Building a superpotential for the cut-off Coulomb potential in four dimensions, one function at a time

In the continuum in four dimensions, H = −½∇² + V(r) in atomic units, with V(r) = −1/(r + 20). Bound the lowest level E with ℓ = 0 and with ℓ = 2 by factorizing H. Errors are relative to the binding energy.

Bounds are rounded outwards (lower ones down, upper ones up). Errors come from the printed numbers, unless stated otherwise.

For ℓ = 0 and any φ(r), let A = d/dr − 3/(2r) + φ. On reduced radial functions H = ½A†A + L, where L = V + ½(φ′ + 3φ/r − φ²), so E ≥ inf L (Barta), as A†A ≥ 0. If the solution of Au = 0 has a finite norm and energy, it gives the upper bound ⟨L⟩. Maximizing inf L is a convex problem. Of 27 candidate terms, each step adds the one that does best and can be rounded and proved in interval arithmetic, with near ties going to the shorter formula. A few of the others, picked by rank, are compared with it, using unrounded and uncertified optima. The tables give each step's bounds, L at a few radii, and the time to round and prove the lower bound. Errors are measured from the middle of the node count's interval.

1. Alone, r/√(100 + r²) leaves an error of 4.0%. Using r e^(−0.05r) instead would make it 1.1 times as large, and using a constant instead would make it 2.1 times as large. With φ = 0.137r/√(100 + r²), L = 0.274/√(100 + r²) − 1/(20 + r) − 0.0093845r²/(100 + r²) − 0.0685r²/(100 + r²)^(3/2) ≥ −0.02273, tightest at r ≈ 19. Here u = r^(3/2) exp(−0.137√(100 + r²)).
2. Adding r/(400 + r²) removes 32% of the error. That gain would be 93% as large with r e^(−0.0025r²), 65% with 1/(5 + r) and 40% with r/√(25 + r²). With φ = 0.2r/√(100 + r²) − 2.4r/(400 + r²), L = 0.4/√(100 + r²) − 1/(20 + r) − 0.02r²/(100 + r²) − 4.8/(400 + r²) − 0.1r²/(100 + r²)^(3/2) + 0.48r²/((400 + r²)√(100 + r²)) − 0.48r²/(400 + r²)² ≥ −0.02245, tightest at r ≈ 16. Here u = r^(3/2) (400 + r²)^(1.2) exp(−0.2√(100 + r²)).
3. Adding r e^(−0.0004r²) removes 25% of the error. That gain would be 84% as large with r e^(−0.02r), under 1% with 1/√r and under 1% with a constant. With φ = 0.2r/√(100 + r²) − 2.74r/(400 + r²) + 0.0007r e^(−0.0004r²), φ′ = 20/(100 + r²)^(3/2) + 2.74(20 + r)(r − 20)/(400 + r²)² + 0.00000056(1250 − r²)e^(−0.0004r²) and L ≥ −0.0223, tightest at r ≈ 0, 16 and 44.
4. Adding e^(−0.2r) removes 92% of the error. That gain would be 99.8% as large with a constant. With φ = 0.09r/√(100 + r²) − 0.5r/(400 + r²) + 0.002909r e^(−0.0004r²) + 0.0101e^(−0.2r), φ′ = 9/(100 + r²)^(3/2) + r²/(400 + r²)² − 0.5/(400 + r²) + 0.0000023272(1250 − r²)e^(−0.0004r²) − 0.00202e^(−0.2r) and L ≥ −0.021896, tightest at r ≈ 4.7, 11 and 25.
5. Adding r e^(−0.02r) removes 79% of the error. That gain would be 98% as large with r/√(400 + r²). With φ = 0.057r/√(100 + r²) − 0.196r/(400 + r²) − 0.0015r e^(−0.0004r²) + 0.0117e^(−0.2r) + 0.0072873r e^(−0.02r), φ′ = 5.7/(100 + r²)^(3/2) + 0.196(20 + r)(r − 20)/(400 + r²)² + 0.0000012(r² − 1250)e^(−0.0004r²) − 0.00234e^(−0.2r) + 0.000145746(50 − r)e^(−0.02r) and L ≥ −0.0218672, tightest at r ≈ 6.0, 16 and 32.

A validated node count gives −0.0218594182 < E < −0.0218594181.
step | lower | error | upper | error | L(4) | L(10) | L(16) | L(25) | L(40) | time
1 | −0.02273 | 4.0% | −0.021808 | 0.24% | −0.01840 | −0.02107 | −0.02261 | −0.02233 | −0.02042 | 20 ms
2 | −0.02245 | 2.7% | −0.021839 | 0.093% | −0.01844 | −0.02159 | −0.02245 | −0.02191 | −0.02135 | 50 ms
3 | −0.0223 | 2.0% | −0.021835 | 0.11% | −0.01863 | −0.02149 | −0.02228 | −0.02211 | −0.02225 | 70 ms
4 | −0.021896 | 0.17% | −0.0218561 | 0.015% | −0.021877 | −0.021891 | −0.021876 | −0.021896 | −0.021157 | 0.1 s
5 | −0.0218672 | 0.036% | −0.021859367 | 0.00023% | −0.021746 | −0.0218578 | −0.0218669 | −0.0218664 | −0.0218651 | 0.2 s

Refitting without one term multiplies the final unrounded error by 12 (r/√(100 + r²)), 2.3 (r/(400 + r²)), 2.0 (r e^(−0.0004r²)), 55 (e^(−0.2r)) and 4.7 (r e^(−0.02r)). At step 5 the dual optimum (uncertified), the lowest-energy distribution that these terms can't rule out, puts probabilities 0.134, 0.659 and 0.207 at r ≈ 6.12, 15.5 and 30.4. Its ⟨r⟩ ≈ 17.3 and ⟨V⟩ ≈ −0.0278 compare with the true 17.4 and −0.0278.

For ℓ = 2, L = V + ½(φ′ + 7φ/r − φ²).

1. Alone, r/√(100 + r²) leaves an error of 3.3%. Using a constant instead would make it 1.4 times as large, and using 1/(100 + r) instead would make it 2.4 times as large. With φ = 0.11r/√(100 + r²), L = 0.44/√(100 + r²) − 1/(20 + r) − 0.00605r²/(100 + r²) − 0.055r²/(100 + r²)^(3/2) ≥ −0.01312, tightest at r ≈ 32. Here u = r^(7/2) exp(−0.11√(100 + r²)).
2. Adding r/(400 + r²) removes 86% of the error. That gain would be 82% as large with r e^(−0.05r). With φ = 0.1556r/√(100 + r²) − 1.94r/(400 + r²), L = 0.6224/√(100 + r²) − 1/(20 + r) − 0.01210568r²/(100 + r²) − 7.76/(400 + r²) − 0.0778r²/(100 + r²)^(3/2) + 0.301864r²/((400 + r²)√(100 + r²)) + 0.0582r²/(400 + r²)² ≥ −0.01276, tightest at r ≈ 30 and 76. Here u = r^(7/2) (400 + r²)^(0.97) exp(−0.1556√(100 + r²)).
3. Adding r/√(400 + r²) removes 59% of the error. That gain would be 87% as large with r/(2500 + r²). With φ = 0.118r/√(100 + r²) − 1.68r/(400 + r²) + 0.0344r/√(400 + r²), φ′ = 11.8/(100 + r²)^(3/2) + 1.68(20 + r)(r − 20)/(400 + r²)² + 13.76/(400 + r²)^(3/2) and L ≥ −0.012726, tightest at r ≈ 27 and 55.

A validated node count gives −0.012701904 < E < −0.012701903.
step | lower | error | upper | error | L(10) | L(25) | L(36) | L(48) | L(70) | time
1 | −0.01312 | 3.3% | −0.012662 | 0.31% | −0.00719 | −0.01286 | −0.01306 | −0.01261 | −0.01158 | 20 ms
2 | −0.01276 | 0.46% | −0.0126987 | 0.025% | −0.00935 | −0.012734 | −0.012746 | −0.012740 | −0.012758 | 50 ms
3 | −0.012726 | 0.19% | −0.01270128 | 0.0049% | −0.01094 | −0.012723 | −0.012717 | −0.012721 | −0.012711 | 0.1 s

At step 2 the dual optimum (uncertified), the lowest-energy distribution that these terms can't rule out, puts probabilities 0.833 and 0.167 at r ≈ 29.6 and 75.7. Its ⟨r⟩ ≈ 37.3 and ⟨V⟩ ≈ −0.0185 compare with the true 36.6 and −0.0184.

These factorizations alone put the excitation energy between 0.009133 and 0.009166.